Relaxation rate of a facilitated spin chain with a softened constraint

In equilibrium the sites of an infinite chain independently hold 0 or 1, with probabilities 2/3 and 1/3. Site i is redrawn at rate 1 if at least one of the sets {i − 1, i + 1}, {i − 1, i + 3}, {i + 1, i + 2} and {i + 2, i + 3} holds only 1's, and at rate 1/20 otherwise. Bound the generator's gap Δ.

All bounds are rounded outwards (lower ones down, upper ones up). The percentage width comes from the printed bounds, as does the percentage after “at least”, which is rounded down.

Minus the generator is H = Σhᵢ, where hᵢ = g(1 − average over site i), and the rate g depends on the context, which is written with a dot for that site. Comparison with independent sites gives Δ ≥ 1/20.

On 2 free sites (in parentheses) between fixed ones, the nonzero blocks of H are
0(00,01,10,11)000 (and 1 more with this spectrum): [[2,−1,−1,0], [−2,3,0,−1], [−2,0,3,−1], [0,−2,−2,4]]/60, eigenvalues 0, 1/20 (×2), 1/10
0(00,01,10,11)001 (and 1 more with this spectrum): [[2,−1,−1,0], [−2,3,0,−1], [−2,0,22,−20], [0,−2,−40,42]]/60, characteristic polynomial x(20x − 1)(600x² − 660x + 41), eigenvalues 0, 1/20, (33 − √843)/60, (33 + √843)/60
0(00,01,10,11)011 (and 1 more with this spectrum): [[21,−20,−1,0], [−40,41,0,−1], [−2,0,22,−20], [0,−2,−40,42]]/60, eigenvalues 0, 1/20, 1, 21/20
0(00,01,10,11)100 (and 4 more with this spectrum): [[2,−1,−1,0], [−2,22,0,−20], [−2,0,22,−20], [0,−40,−40,80]]/60, characteristic polynomial x(30x − 11)(30x² − 52x + 3), eigenvalues 0, (26 − √586)/30, 11/30, (26 + √586)/30
0(00,01,10,11)110 (and 4 more with this spectrum): [[2,−1,−1,0], [−2,3,0,−1], [−2,0,3,−1], [0,−2,−2,4]]/3, eigenvalues 0, 1 (×2), 2

On 3 free sites, the slowest blocks of H are
0(000,001,010,011,100,101,110,111)000: [[3,−1,−1,0,−1,0,0,0], [−2,4,0,−1,0,−1,0,0], [−2,0,4,−1,0,0,−1,0], [0,−2,−2,24,0,0,0,−20], [−2,0,0,0,4,−1,−1,0], [0,−2,0,0,−2,24,0,−20], [0,0,−2,0,−2,0,5,−1], [0,0,0,−40,0,−40,−2,82]]/60, characteristic polynomial x(20x − 1)(10x − 1)(1800x² − 840x + 47)(36000x³ − 67800x² + 11060x − 407), eigenvalues 0, 1/20, 0.0544, (14 − √102)/60, 1/10, …
0(000,001,010,011,100,101,110,111)010 (and 1 more with this spectrum): [[3,−1,−1,0,−1,0,0,0], [−2,4,0,−1,0,−1,0,0], [−2,0,4,−1,0,0,−1,0], [0,−2,−2,24,0,0,0,−20], [−2,0,0,0,23,−1,−20,0], [0,−2,0,0,−2,24,0,−20], [0,0,−2,0,−40,0,43,−1], [0,0,0,−40,0,−40,−2,82]]/60, eigenvalues 0, 1/20, 0.0568, 0.0740, 0.110, …

Upper bounds. A test function Σₓe^(ikx)uₓ gives Δ ≤ f/S, its Dirichlet form over its variance, per site. Below, [w] is 1 where the string w occurs and 0 elsewhere. For u = [00000] at k = 0, f sums probability × rate × |change|² over one direction of each move that contributes: 0000(1→0)0000 256/19683 × 1/30 × 25; 0000(1→0)0001 128/19683 × 1/30 × 16; 0000(1→0)001 64/6561 × 1/30 × 9; 0000(1→0)010 64/6561 × 1/30 × 4; 0000(1→0)011 32/6561 × 2/3 × 4; 0000(1→0)10 32/2187 × 1/30 × 1; 0000(1→0)11 16/2187 × 2/3 × 1; 1000(1→0)0000 128/19683 × 1/30 × 16; 1000(1→0)0001 64/19683 × 1/30 × 9; 1000(1→0)001 32/6561 × 1/30 × 4; 1000(1→0)010 32/6561 × 1/30 × 1; 1000(1→0)011 16/6561 × 2/3 × 1; 100(1→0)0000 64/6561 × 1/30 × 9; 100(1→0)0001 32/6561 × 1/30 × 4; 100(1→0)001 16/2187 × 1/30 × 1; 10(1→0)0000 32/2187 × 1/30 × 4; 10(1→0)0001 16/2187 × 1/30 × 1; 1(1→0)0000 16/729 × 1/30 × 1. S is the Fourier sum of the covariances at all distances, and both come from unrounded values. The best few distinct bounds from each length of string, with k the best multiple of π/2 or π/3 for each u:
u | mean | covariance at distance 0, 1, … | k | S | f | Δ ≤
[0] | 2/3 | 2/9 | 0 | 2/9 | 278/3645 | 139/405
[00] | 4/9 | 20/81, 8/81 | 0 | 4/9 | 356/3645 | 89/405
[01] | 2/9 | 14/81, −4/81 | π | 22/81 | 82/729 | 41/99
[000] | 8/27 | 152/729, 80/729, 32/729 | 0 | 376/729 | 308/3645 | 77/470
[100] | 4/27 | 92/729, −16/729, −16/729 | π/3 | 92/729 | 368/10935 | 4/15
[0000] | 16/81 | 1040/6561, 608/6561, 320/6561, 128/6561 | 0 | 3152/6561 | 2032/32805 | 127/985
[00000] | 32/243 | 0.114, 0.0704, 0.0412, 0.0217, … | 0 | 0.398 | 0.0505 | 0.127
[000000] | 64/729 | 0.0801, 0.0508, 0.0313, 0.0183, … | 0 | 0.308 | 0.0402 | 0.131
Optimizing u on 2, 3, 7, 9 sites (2, 4, 64, 256 parameters, 0.7 s) gives Δ ≤ 0.2195, 0.156, 0.0914, 0.0893 at k = 0.

Lower bounds. Let εₘ be the least nonzero level of m consecutive terms with the worst fixed boundary. Terms more than 3 apart commute, so their products are ≥ 0, and ‖h‖ ≤ 1. Squaring the block and adding its translates, as Knabe did, then gives Δ ≥ (mεₘ − 3²)/(m − 3), which no length below makes positive. More flexibly, a semidefinite program makes Σᵢⱼhᵢhⱼ/(m − |i − j|) − γΣhᵢ/m + Y⊗1 − 1⊗Y ≥ 0 on the block, where Y acts on the excited states of m − 1 terms, within each class of strings that they connect. Over all translates Y cancels and only distant products are missing, so H² ≥ γH and Δ ≥ γ.
m | largest matrix | εₘ ≥ | that boundary | unknowns in Y | γ | seconds
4 | 16 | 1/20 | 0…000 | 448 | fails (≈ −0.13) | 0.1
5 | 32 | 1/20 | 0…000 | 1920 | fails (≈ −0.015) | 2
6 | 64 | 1/20 | 0…000 | 7936 | 0.0646 | 73
7 | 128 | 0.049999 | 0…000 | – | not run | 0.09
8 | 256 | 0.049999 | 0…000 | – | not run | 0.5

What mattered at m = 6. Each version of that inequality is limited by a worst block state (uncertified), whose products at distance 0, 1, … add up to about the best γ, in units of its energy. With Y = 0 it has 1, 27, 37, 7, 19, 9% of its energy on successive terms (averaged over degenerate states), whereas Y forces equal shares.
version | % of its energy in the leading contexts | products by distance | γ
Y = 0 | 0·011: 20, 0·000: 13, 0·111: 11, 1·011: 10, the rest: 46 | 0.679, 0.059, −0.381, −0.600, 0.010, 0.001 | none
no products beyond distance 3 | 0·000: 22, 1·000: 12, 0·100: 11, 0·010: 8, the rest: 47 | 0.3806, −0.0093, −0.1279, −0.2388 | 0.00467
full | 0·000: 35, 1·000: 10, 0·100: 10, 0·010: 9, the rest: 36 | 0.3039, −0.0027, −0.0963, −0.1691, 0.0135, 0.0152 | 0.0646

So 0.0646 ≤ Δ ≤ 0.0893, a width of 28% of the upper bound. The level ε₈ ≤ 0.050001, with ≈0, ≈0, ≈0, ≈0, ≈0, ≈0, ≈0, 100% of its energy on successive terms (averaged over its degenerate states), lies at least 22% below Δ: the ends put it inside the bulk gap.